Two-sided bounds on the ionization energies of IBr

IBr has a bond of 2.50 Å, with z pointing from I to Br. Ĥ is the Coulomb Hamiltonian of 10 electrons (50 more are frozen) in 8 orbitals: 12σ² 6π⁴ 7π⁴ of Hartree–Fock (RHF) in def2-TZVP (whose core potential replaces a further 28 electrons, not counted in the labels), and the span of their 3 most occupied MP2 natural virtuals. Its rounded integrals define a finite-basis problem, not the continuum one. Energies are in eV, with totals counted from E(RHF) = −2869.082 Eh. The Fock levels are 12σ −13.56, 6π −12.85, 7π −10.33, 13σ 1.29 and 8π 11.23. Percentages are uncertified weights of vectors in excitations i → a of the RHF determinant (only the largest are listed).

ψ is the lowest of 326 ¹A₁ states (in C₂v). Bound the vertical ionization energies I₁ ≤ I₂ ≤ …, counted within each symmetry, to ²B₂ and ²A₁ states of IBr⁺ in the same orbitals, with trial spaces of up to n + 1 holes and n particles (1h, 2h1p, …) and sharp floors under higher levels. Bounds are rounded outwards. Widths are taken from the printed bounds; other table entries, intermediate steps and diagnostics use unrounded values.

As exceptions, the intervals for I + ε and comparisons between bounds come from the printed numbers. In the tables, the Ritz value θ₁ is an upper bound, and so is rounded up.

A converged Temple bound fixes ψ's energy at −1.1248. Counted from there, Ritz values θ_j are upper bounds on I_j. Let W be the Gram matrix of their residuals, with W₁₁ = σ₁². Let β_m be level m + 1, rounded down after an untimed diagonalization and proved by a Cholesky factorization, so that I_(m+1) ≥ β_m. If θ_m < β_m, the eigenvalues of the m×m matrix θ_j δ_jk − W_jk/√((β_m − θ_j)(β_m − θ_k)) are lower bounds on I₁ to I_m (Lehmann; Temple for m = 1).

²B₂ has 602 states, beginning with 93% 7π hole, 90% 6π hole, 95% 12σ 7π → 13σ and 69% 7π³ → 13σ², and β₁ = 12.08, β₂ = 17.01 and β₃ = 17.46. The bare 7π hole has θ = 10.335 + 1.125, and 32% of its variance is from 2h1p terms; its largest part is 20% 12σ 7π² → 13σ 8π. At 3h2p, θ₁ = 9.941, θ₂ = 12.178, W₁₁ = 3.191, W₂₂ = 3.895 and |W₁₂| = 0.4857. Temple gives I₁ ≥ 9.941 − 3.191/(12.08 − 9.941) ≈ 8.44. For m = 2 the diagonal is 9.941 − 3.191/7.069 = 9.49 and 12.178 − 3.895/4.832 = 11.37, and the coupling 0.4857/√(7.069×4.832) = 0.0831, so I₁ ≥ 9.48 and I₂ ≥ 11.37.
space | size | ms | θ₁ | σ₁ | I₁ ≥ (m = 1) | I₁ ≥ (m = 2) | I₁ ≥ (m = 3) | I₂ without β₁
1h | 2 | 0.5 | 11.46 | 6.52 | −57.04 | −1.16 | – | [3.85, 13.98]
2h1p | 23 | 0.7 | 10.70 | 4.89 | −6.54 | 6.54 | – | [8.05, 12.82]
3h2p | 123 | 1 | 9.95 | 1.79 | 8.44 | 9.48 | −23.42 | [11.37, 12.18]
4h3p | 327 | 4 | 9.89 | 0.923 | 9.49 | 9.76 | 9.77 | [11.95, 12.10]
5h4p | 517 | 11 | 9.8717 | 0.173 | 9.8580 | 9.8674 | 9.8677 | [12.0786, 12.0844]
6h5p | 590 | 18 | 9.8713 | 0.0672 | 9.8692 | 9.8706 | 9.8706 | [12.0832, 12.0840]
At 2h1p, m = 2 is 4.1 times as tight as Temple. At 3h2p, m = 3 is 22 times looser than Temple.

²A₁ has 580 states, beginning with 79% 7π² → 13σ, 73% 7π² → 13σ, 92% 12σ hole and 98% 6π 7π → 13σ, and β₁ = 13.63, β₂ = 13.92 and β₃ = 15.07. The bare 12σ hole has θ = 13.558 + 1.125, and 6.8% of its variance is from 2h1p terms; its largest part is 32% 12σ 6π² → 8π². At 4h3p, Temple gives I₁ ≥ 13.325 − 0.6730²/(13.63 − 13.325) ≈ 11.8.
space | size | ms | θ₁ | σ₁ | I₁ ≥ (m = 1) | I₁ ≥ (m = 2) | I₁ ≥ (m = 3) | I₃ without β₂
1h | 1 | 0.5 | 14.69 | 4.35 | – | – | – | –
2h1p | 18 | 0.8 | 13.99 | 4.09 | – | – | −19.10 | [−1.41, 14.54]
3h2p | 114 | 1 | 13.69 | 3.55 | – | – | 2.03 | [12.74, 14.04]
4h3p | 316 | 5 | 13.33 | 0.673 | 11.84 | 12.30 | 13.06 | [13.65, 13.94]
5h4p | 501 | 11 | 13.318 | 0.270 | 13.084 | 13.196 | 13.275 | [13.915, 13.928]
6h5p | 572 | 16 | 13.3160 | 0.0275 | 13.3135 | 13.3146 | 13.3155 | [13.9265, 13.9272]
At 4h3p, m = 3 is 5.5 times as tight as Temple.

The best bounds, including those from β, compare with Koopmans' theorem (ε is the Fock level, as rounded) as follows, for the distinct tabulated levels enclosed to within 2 eV:
state | largest part | I | width/I | Koopmans' −ε | I + ε
1 ²B₂ | 93% 7π hole | [9.8706, 9.8713] | 0.0071% | 10.33 | [−0.4594, −0.4587]
2 ²B₂ | 90% 6π hole | [12.0832, 12.0840] | 0.0066% | 12.85 | [−0.7668, −0.7660]
1 ²A₁ | 79% 7π² → 13σ | [13.3155, 13.3160] | 0.0038% | – | –
3 ²A₁ | 92% 12σ hole | [13.9265, 13.9272] | 0.0050% | 13.56 | [0.3665, 0.3672]